Weighted cluster bounds for the extended Hubbard model of polythiophene

An infinite chain of C4H2S units is modelled by one π orbital on each of the sites A, B, C, D (carbon); E (sulfur). Each cell's bonds, with the far end's cell offset in brackets, are of four types:
  α: A–B, C–D, with t = 2.6
  β: B–C, with t = 2.2
  γ: D–A(1), with t = 2.2
  δ: A–E, D–E, with t = 1.7
Coordination numbers are 3 for A and D, and 2 for B, C and E.

  H = Σ_bonds [−t T_ij + V q_i q_j] + Σ_sites (U/2) q_i²,

with T_ij = Σ_σ (c†_iσ c_jσ + h.c.) and q_i = n_i − Z_i. Here V = 2 and U = 8; Z = 1 on A, B, C and D; Z = 2 on E. Energies are in eV. There are n = 6/5 electrons per site, or 6 per cell, and e is the ground-state energy per site. How well do clusters of 2 to 7 sites bound e from below?

Bounds are rounded outwards (lower ones down, upper ones up), and levels are rounded down unless marked “about”. Unless stated otherwise, gaps and percentages come from the printed numbers.

Single bonds. Sharing each site's terms equally among its bonds writes H − μ Σ q_i, with μ = 6.5, as a sum of two-site operators h.
  α, 2 per cell (1 = A, 2 = B): h = −2.6 T_12 + 2 q_1 q_2 + (4/3) q_1² + 2 q_2² − (13/6) q_1 − 3.25 q_2. With N = 0 to 4 electrons the lowest levels are 10.75, 1.6317, −4.6623, −3.65 and −1/12.
  β, 1 per cell (1 = B, 2 = C): h = −2.2 T_12 + 2 q_1 q_2 + 2(q_1² + q_2²) − 3.25(q_1 + q_2). The levels are 12.5, 3.05, 1 − 0.2√509 ≥ −3.5123, −3.45 and −0.5.
  γ, 1 per cell (1 = D, 2 = A): h = −2.2 T_12 + 2 q_1 q_2 + (4/3)(q_1² + q_2²) − (13/6)(q_1 + q_2). The levels are 9, 1.3, −4.0793, −91/30 and 1/3.
  δ, 2 per cell (1 = A, 2 = E): h = −1.7 T_12 + 2 q_1 q_2 + (4/3) q_1² + 2 q_2² − (13/6) q_1 − 3.25 q_2. The levels are 22, 10.0940, 1.5590, −0.8774 and −5/6.
A cell has ⟨Σ q_i⟩ = 0, so e ≥ [2 × (−4.6623) − 3.5123 − 4.0793 + 2 × (−0.8774)]/5 = −3.7342.

Upper bounds come from trial states. Uncorrelated sites, filled at random so as to minimize just the on-site terms, have energy 0. A Hartree–Fock state (local spins up to 0.23, hardly any net spin) gives e ≤ −1.4849. Matrix-product states of bond dimension 16, 40 and 100 give e ≤ −1.6845, −1.6905 and −1.6908. A gap is the distance from a lower bound to −1.6908, relative to the energy 1.6908 gained over the uncorrelated sites.

Anderson's clusters. Averaging a ground state over the lattice's symmetries keeps its energy and gives equivalent terms equal means. The equivalent sites are A ~ D and B ~ C. So if a cluster operator h has the same total coefficient, for each type of term, as one cell of H − μ Σ q_i, then 5e = ⟨h⟩, which is at least the lowest level λ of h over all sectors of particle number and Sᶻ. Each bound has its own best μ, and a cluster's means refer to a mixture of the lowest states of h with the right density. Several clusters (I, II, …) may share h, and then their λ add. In equal sharing, each of them counts once for every symmetric copy that it has per cell. The table gives the lower bound on e when each total is shared equally, and when the shares are optimized. Sites are named by position, so B1 is site B of cell 1.
row | sites | shape | bonds | largest sector | equal weights | optimized | gap | seconds
(a) | A0 B0 C0; D0 E0 A1; C0 D0 A1 | path; path; path | 1α 1β; 1γ 1δ; 1α 1γ | 9 | −2.6332 | −2.3601 | 40% | 0.2
(b) | A0 B0 C0; D0 E0 A1; A0 D0 E0 | path; path; path | 1α 1β; 1γ 1δ; 2δ | 9 | −3.0078 | −2.5853 | 53% | 0.2
(c) | C0 D0 E0 A1; A0 B0 C0 D0; A0 B0 D0 E0 | star; path; path | 1α 1γ 1δ; 2α 1β; 1α 2δ | 36 | −2.5075 | −1.9918 | 18% | 0.4
(d) | B0 C0 D0 E0 A1; A0 B0 C0 D0 E0 | tree; 5-ring | 1α 1β 1γ 1δ; 2α 1β 2δ | 100 | −2.2315 | −1.9637 | 16% | 0.6
(e) | A0 B0 C0 D0 E0 A1 | 5-ring, one dangling site | 2α 1β 1γ 2δ | 400 | −1.9530 | −1.7988 | 6.4% | 0.4
(f) | A0 B0 C0 D0 E0 A1 B1 | 5-ring, two dangling sites | 3α 1β 1γ 2δ | 1225 | −1.9271 | −1.7893 | 5.8% | 2
(g) | D0 A1 B1 C1 D1 E1 A2 | 5-ring, two dangling sites | 2α 1β 2γ 2δ | 1225 | −1.9304 | −1.7785 | 5.2% | 0.7
Optimized, (e) with 6 sites beats every equal-weight row.

Number the sites as listed, from 1. Row (b) has bonds α 12, β 23 in I, γ 13, δ 12 in II and δ 13 23 in III. Its optimized weights, at μ = 0.91, round to
  h on I = −5.2 T_12 − 2.2 T_23 + 2.85 q_1² + 7.97 q_2² + 0.03 q_3² + 4 q_1 q_2 + 2 q_2 q_3 − 2.37 q_1 − 2.08 q_2 + 0.26 q_3.
  h on II = −2.2 T_13 − 2.02 T_12 + 3.99 q_1² + 0.97 q_3² + 1.17 q_2² + 2 q_1 q_3 + 1.23 q_1 q_2 − 0.43 q_1 + 0.62 q_3 + 0.14 q_2.
  h on III = −1.38(T_13 + T_23)/2 + 0.19(q_1² + q_2²)/2 + 2.83 q_3² + 2.77(q_1 q_3 + q_2 q_3)/2 + 0.36(q_1 + q_2)/2 − 1.05 q_3.
With 0, 1, 2, … electrons the lowest levels are about 21.04, 1.97, −8.339, −8.348, −8.352, −2.22, 12.66 on I; 13.63, 3.41, −2.32, −3.71, −4.043, −0.25, 7.15 on II; 18.79, 6.38, −0.513, −0.529, −0.535, −0.23, 0.55 on III. The proved minima give e ≥ [−8.3520 − 4.0431 − 0.5352]/5 ≥ −2.5861. A separate certificate, not shown, has less rounded coefficients, and its own minima over all particle numbers give −2.5853.

Row (e) has bonds α 12 34, β 23, γ 46, δ 15 45. Its optimized weights, at μ = 0.57, round to
  h = −1.17 T_12 − 4.03 T_34 − 2.2 T_23 − 2.2 T_46 − 1.21 T_15 − 2.19 T_45 + 0.48 q_1² + 7.65 q_4² − 0.13 q_6² + 3.04 q_2² + 4.96 q_3² + 4 q_5² + 0.8 q_1 q_2 + 3.2 q_3 q_4 + 2 q_2 q_3 + 2 q_4 q_6 − 0.23 q_1 q_5 + 4.23 q_4 q_5 − 0.31 q_1 − 0.73 q_4 − 0.1 q_6 − 0.42 q_2 − 0.72 q_3 − 0.57 q_5.
The levels are about 51.42, 27.27, 11.96, 2.34, −3.32, −7.12, −8.997, −8.994, −8.989, −7.23, −3.30, 6.10, 21.72. The proved minimum gives e ≥ −8.9974/5 ≥ −1.7995. A separate certificate with less rounded coefficients gives −1.7988.

Row (g) has bonds α 23 45, β 34, γ 12 57, δ 26 56. In its certificate, at μ = 0.98, h is the sum over rows of the coefficient times the average of the operators.
operators | equal share | mean at equal shares (uncertified) | optimized coefficient, rounded
q_i² on A and D, total 8:
  q_1², q_7² | 1/2 | 0.08 | 0.43
  q_2², q_5² | 1/2 | 0.39 | 7.57
q_i on A and D, total −1.96:
  q_1, q_7 | 1/2 | 0.003 | −0.66
  q_2, q_5 | 1/2 | −0.003 | −1.3
The terms that leave no choice add −5.2(T_23 + T_45)/2 − 2.2 T_34 − 2.2(T_12 + T_57)/2 − 3.4(T_26 + T_56)/2 + 8(q_3² + q_4²)/2 + 4 q_6² + 4(q_2 q_3 + q_4 q_5)/2 + 2 q_3 q_4 + 2(q_1 q_2 + q_5 q_7)/2 + 4(q_2 q_6 + q_5 q_6)/2 − 1.96(q_3 + q_4)/2 − 0.98 q_6.
The levels are about 53.88, 35.85, 21.74, 11.19, 2.80, −3.15, −7.52, −8.28, −8.893, −8.891, −8.73, −5.00, 0.77, 9.35, 20.08. The proved minimum gives e ≥ −8.8926/5 ≥ −1.7786. A separate certificate with less rounded coefficients gives −1.7785. Equal weights let ⟨q_2²⟩ exceed ⟨q_1²⟩ by 0.31, and the optimum brings both to about 0.35.

Reweighting (g) gains 0.1519, or 63% of its gap at equal weights. By the unrounded bounds of separate runs, reweighting only q_i² gives 99% of that gain and only q_i gives under 1%.

The gap 0.0877 of (g) splits among the terms of H by the difference of their uncertified means:
term | coefficient per site | mean in the bound | in the best trial state | part of the gap
T_ij on α bonds | −1.04 | 1.35757 | 1.47678 | −0.1240
T_ij on β bonds | −0.44 | 1.03426 | 0.84351 | 0.0839
T_ij on γ bonds | −0.44 | 1.01997 | 0.63839 | 0.1679
T_ij on δ bonds | −0.68 | 0.57427 | 0.58691 | −0.0086
q_i² on A and D | 1.6 | 0.34999 | 0.33179 | −0.0291
q_i² on B and C | 1.6 | 0.33516 | 0.31924 | −0.0255
q_i² on E | 0.8 | 0.14675 | 0.15565 | 0.0071
q_i q_j on α bonds | 0.8 | −0.18220 | −0.19924 | −0.0136
q_i q_j on β bonds | 0.4 | −0.12128 | −0.09300 | 0.0113
q_i q_j on γ bonds | 0.4 | −0.12377 | −0.06508 | 0.0235
q_i q_j on δ bonds | 0.8 | −0.05264 | −0.05925 | −0.0053
These approximate parts add up to 0.0876.

Result: −1.7785 ≤ e ≤ −1.6908 eV, a gap of 5.2%. The lower bound comes from the separate certificate for row (g). The best mean-field energy found, −1.4849, is too high by 0.2059 to 0.2936.